Order of two Bloch levels at Γ in an oblique lattice with plane group p2

A particle in the infinite continuum has H = −∇² + V, with

V = −0.2 C₁ − 0.3 C₂ − 0.1 C₃
C₁ = cos x
C₂ = cos y
C₃ = cos 2x

The coordinates are the phases bᵢ·r of the cell's reciprocal basis, so ∇² = ∂x² + 0.5∂x∂y + 2∂y², with energies in units of ħ²b₁²/2m. Reciprocal vectors G = (h, j) have integer entries, and |G|² = h² + 0.5hj + 2j².

At Bloch vector k = (0, 0), sector A is even under (x, y) → (−x, −y). Sector B is odd under (−x, −y). Bound their lowest levels, E_A and E_B, and Δ = E_B − E_A.

Bounds are rounded outwards (lower ones down, upper ones up). Percentages, and bounds on Δ for this V, come from the printed numbers.

Term by term, V ≥ v = −(0.2×1 + 0.3×1 + 0.1×1) = −0.6.

Sector A has symmetrized waves of kinetic energy 0, 1, 2, …, of which nine are needed.

function | kinetic energy t | mean square
f₁ = 1 | 0 | 1
f₂ = cos x | 1 | 1/2
f₃ = cos y | 2 | 1/2
f₄ = cos(x − y) | 2.5 | 1/2
f₅ = cos(x + y) | 3.5 | 1/2
f₆ = cos 2x | 4 | 1/2
f₇ = cos(2x − y) | 5 | 1/2
f₈ = cos(2x + y) | 7 | 1/2
f₉ = cos 2y | 8 | 1/2

C₁f₁ = f₂
C₂f₁ = f₃
C₃f₁ = f₆
Vf₁ = −0.2 f₂ − 0.3 f₃ − 0.1 f₆
C₁f₃ = (1/2) f₄ + (1/2) f₅
C₂f₃ = (1/2) f₁ + (1/2) f₉
C₃f₃ = (1/2) f₇ + (1/2) f₈
Vf₃ = −0.15 f₁ − 0.1 f₄ − 0.1 f₅ − 0.05 f₇ − 0.05 f₈ − 0.15 f₉

So f₁ has energy θ = 0, and squared couplings (after normalization) w₂ = 0.2²/2 = 0.02, w₃ = 0.3²/2 = 0.045 and w₆ = 0.1²/2 = 0.005. Orthogonal to f₁ and f₃, H ≥ t + v ≥ 1 − 0.6 = 0.4. So E = −0.0663 is a lower bound if the Schur complement of H − E on f₁ and f₃ is nonnegative. Each other function lowers that by at most the product of its couplings over t + v − E, which leaves [[a, b], [b, c]], with
a = 0.0663 − 0.02/0.4663 − 0.005/3.4663 ≥ 0.02196
c = 1.03315 − 0.005/1.9663 − 0.005/2.9663 − 0.00125/4.4663 − 0.00125/6.4663 − 0.01125/7.4663 ≥ 1.02694
b = −0.15
As a > 0 and ac ≥ b², E_A ≥ −0.0663. From above, f₁ + u f₃ has energy (−0.3 u + u²)/(1 + 0.5 u²), and u = 0.15 gives E_A ≤ −0.0222.

Sector B starts at t = 1, 2, 2.5, …, of which nine are needed.

function | t | mean square
g₁ = sin x | 1 | 1/2
g₂ = sin y | 2 | 1/2
g₃ = sin(x − y) | 2.5 | 1/2
g₄ = sin(x + y) | 3.5 | 1/2
g₅ = sin 2x | 4 | 1/2
g₆ = sin(2x − y) | 5 | 1/2
g₇ = sin(x − 2y) | 8 | 1/2
g₈ = sin 3x | 9 | 1/2
g₉ = sin(3x − y) | 9.5 | 1/2

C₁g₁ = (1/2) g₅
C₂g₁ = (1/2) g₃ + (1/2) g₄
C₃g₁ = −(1/2) g₁ + (1/2) g₈
Vg₁ = 0.05 g₁ − 0.15 g₃ − 0.15 g₄ − 0.1 g₅ − 0.05 g₈
C₁g₃ = −(1/2) g₂ + (1/2) g₆
C₂g₃ = (1/2) g₁ + (1/2) g₇
C₃g₃ = −(1/2) g₄ + (1/2) g₉
Vg₃ = −0.15 g₁ + 0.1 g₂ + 0.05 g₄ − 0.1 g₆ − 0.15 g₇ − 0.05 g₉

Here θ = 1 + 0.05 = 1.05, and w₃ = 0.15² = 0.0225, w₄ = 0.15² = 0.0225, w₅ = 0.1² = 0.01 and w₈ = 0.05² = 0.0025. Keeping g₁ and g₃, with E = 1.0187 below 2 − 0.6:
a = 0.0313 − 0.0225/1.8813 − 0.01/2.3813 − 0.0025/7.3813 ≥ 0.0148
c = 1.4813 − 0.01/0.3813 − 0.0025/1.8813 − 0.01/3.3813 − 0.0225/6.3813 − 0.0025/7.8813 ≥ 1.44694
|b| = |−0.15 + 0.0075/1.8813| ≤ 0.14602
As a > 0 and ac ≥ b², E_B ≥ 1.0187. From above, g₁ + u g₃ has energy (1.05 − 0.3 u + 2.5 u²)/(1 + u²), and u = 0.1 gives E_B ≤ 1.0347.

So far 1.0409 ≤ Δ ≤ 1.101, which already puts A lower. Now let P project on a sector's n functions of least kinetic energy, listed above or not. Ritz's upper bound ignores the rest. Schur's lower bound keeps the couplings to them, but lowers V to −0.6 among them. Aronszajn's lowers W = V + 0.6 ≥ 0 to WP(PWP)⁻¹PW, and also bounds the second level, which Temple's inequality needs.

sector | n | Ritz (upper) | Schur | Aronszajn | Temple | (upper − best lower)/splitting | time
A | 1 | 0.000 | −0.075 | −0.067 | −0.151 | 6.3% | 4 ms
A | 3 | −0.0421 | −0.0452 | −0.0451 | −0.0517 | 0.28% | 3 ms
A | 7 | −0.044640 | −0.044698 | −0.044697 | −0.045065 | 0.0053% | 3 ms
A | 17 | −0.04469292 | −0.04469302 | −0.04469302 | −0.04469437 | 9.4×10⁻⁶% | 4 ms
B | 1 | 1.050 | 1.008 | 1.010 | 0.885 | 3.7% | 3 ms
B | 3 | 1.035 | 1.019 | 1.019 | 0.998 | 1.5% | 4 ms
B | 7 | 1.02283 | 1.02240 | 1.02240 | 1.01949 | 0.040% | 3 ms
B | 16 | 1.02243104 | 1.02243062 | 1.02243062 | 1.02242478 | 3.9×10⁻⁵% | 3 ms

Hence 1.06712354 ≤ Δ ≤ 1.06712406, and A is lower. Among all the levels at this k (uncertified), E_A is band 1 and E_B is band 3.

First-order perturbation theory gives Δ = 1.05. Second order gives 0 − 0.02/1 − 0.045/2 − 0.005/4 ≈ −0.043750 for A, which is provably too high, by about 0.088% of |Δ|. For B it gives 1.05 − 0.0225/1.5 − 0.0225/2.5 − 0.01/3 − 0.0025/8 ≈ 1.022354, which is provably too low, by about 0.0072% of |Δ|.

With λV in place of V, the two unrounded second-order sums predict Δ ≈ 1 + 0.05 λ + 0.0161 λ².

λ | predicted | certified Δ
−1 | 0.966 | [0.964, 0.965]
0.25 | 1.01 | [1.01, 1.02]
0.5 | 1.03 | [1.02, 1.03]
1 | 1.07 | [1.06, 1.07]
2 | 1.16 | [1.16, 1.17]
4 | 1.46 | [1.45, 1.46]